Free energy of a mixed-spin Heisenberg cluster of four sites

Quantum spins a, c of size 5/2 and b, d of size 1 have H = ΣJ S·S′ = a·b + a·d + b·c + c·d − a·c. With ħ and Boltzmann's constant 1, bound F = −T ln Z at T = 4.

Bounds are rounded outwards (lower ones down, upper ones up), and the gaps between them come from the printed numbers.

There are 6² × 3² = 324 states. With X = S(S + 1) = 35/4 and 2, the means mₙ of Hⁿ over them are m₁ = 0, m₂ = ΣJ²XX′/3 = (4×2×(35/4) + (35/4)²)/3 = 2345/48 and, with two triangles, abc and acd, m₃ = (2/3)ΣΠ(JX) − ΣJ³XX′/6 = (2/3)(−2×1225/8) − (−105/16)/6 = −19495/96. Exact integer traces give the next ones as 14321405/2304, −444456635/6912.

Adding angular momenta, b·(a + c) ≥ −6, −a·c ≥ −25/4 and d·(a + c) ≥ −6, so H ≥ −73/4. Likewise b·(a + c) ≤ 5, −a·c ≤ 35/4 and d·(a + c) ≤ 5, so H ≤ 75/4.

Z/324 is the mean over the spectrum of φ(x) = exp(−(1/4)x), whose derivatives alternate in sign. A Gauss, Radau or Lobatto rule replaces the spectrum by a few weighted nodes with the same first K moments. It fixes none, one or both of those two ends as nodes, and the others are the roots of an orthogonal polynomial. By Hermite's remainder it overestimates Z if it has a node at −73/4, and otherwise underestimates it.
K = 2: Radau gives 0.127918 φ(−73/4) + 0.8721 φ(2345/876) ≈ 12.257 + 0.447, so F ≥ −33.291.
   Radau gives 0.8780 φ(−469/180) + (469/3844) φ(75/4) ≈ 1.684 + 0.001, so F ≤ −25.210.
K = 3: Lobatto gives 0.090058 φ(−73/4) + 0.8578 φ(273/352) + 0.05218 φ(75/4) ≈ 8.6296 + 0.7066 + 0.0005, so F ≥ −32.059.
   Gauss, from the roots of 3216x² + 13368x − 157115, gives 0.35749 φ(−9.3704) + 0.64251 φ(5.2137) ≈ 3.721 + 0.175, so F ≤ −28.562.
K = 4: Radau, from the roots of x² − 1.195x − 34.53, gives 0.0447234 φ(−73/4) + 0.4569 φ(−5.309) + 0.4984 φ(6.504) ≈ 4.286 + 1.723 + 0.098, so F ≥ −30.361.
   Radau, from the roots of 367248x² + 2631864x − 15061627, gives 0.2738645 φ(−10.9216) + 0.7085098 φ(3.75514) + 0.01762565 φ(75/4) ≈ 4.201 + 0.277 + 0.0002, so F ≤ −29.119.
K = 5: Lobatto, from the roots of x² + 0.9923x − 36.22, gives 0.037954 φ(−73/4) + 0.3909 φ(−6.535) + 0.5650 φ(5.543) + 0.006144 φ(75/4) ≈ 3.637 + 2.003 + 0.141 + 6×10⁻⁵, so F ≥ −30.142.
   Gauss, from the roots of x³ + 9.5622x² − 87.486x − 264.08, gives 0.118471 φ(−14.3712) + 0.48319 φ(−2.5105) + 0.3983 φ(7.319) ≈ 4.3047 + 0.9051 + 0.0639, so F ≤ −29.773.
K = 6: Radau, from the roots of x³ + 1.491x² − 77.84x + 14.61, gives 0.027887 φ(−73/4) + 0.21108 φ(−9.684) + 0.45276 φ(0.1885) + 0.30827 φ(8.005) ≈ 2.672 + 2.376 + 0.432 + 0.042, so F ≥ −29.958.
   Radau, from the roots of x³ + 12.42x² − 66.99x − 381.4, gives 0.093332 φ(−15.18) + 0.44014 φ(−3.820) + 0.46412 φ(6.578) + 0.0024060 φ(75/4) ≈ 4.151 + 1.144 + 0.090 + 2×10⁻⁵, so F ≤ −29.857.

Twenty traces took 0.02 s. Gaps are relative to −T ln 324 − F, which is 6.81 at the last row's midpoint, and K = 11 is skipped.
K | F ≥ | F ≤ | gap
6 | −29.958 | −29.857 | 1.5%
7 | −29.943 | −29.923 | 0.29%
8 | −29.9335 | −29.9290 | 0.066%
9 | −29.93298 | −29.93241 | 0.0084%
10 | −29.93272 | −29.93261 | 0.0016%
12 | −29.9327031 | −29.9327014 | 2.5×10⁻⁵%
For the lower bound at K = 6, the bond-by-bond floor −81/4 gives −29.996.

The susceptibility has χT = tr M²e^(−H/T)/Z, with M = ΣSᶻ. The same rules bound that trace, on the spectrum weighted by M², and it is divided by the opposite bound on Z. The mean of M² over all states is ΣX/3 = 43/6, that of M²H is (2/9)ΣJXX′ = −35/24, and higher powers of H give 86065/288, −3995915/3456, 463142435/13824. With K = 12:
T | F ≥ | F ≤ | χT ≥ | χT ≤
16 | −94.137 | −94.136 | 7.139 | 7.140
8 | −49.683 | −49.682 | 6.850 | 6.851
4 | −29.933 | −29.932 | 5.857 | 5.858
2 | −22.670 | −22.668 | 4.594 | 4.597
1 | −20.23 | −20.21 | 3.98 | 4.13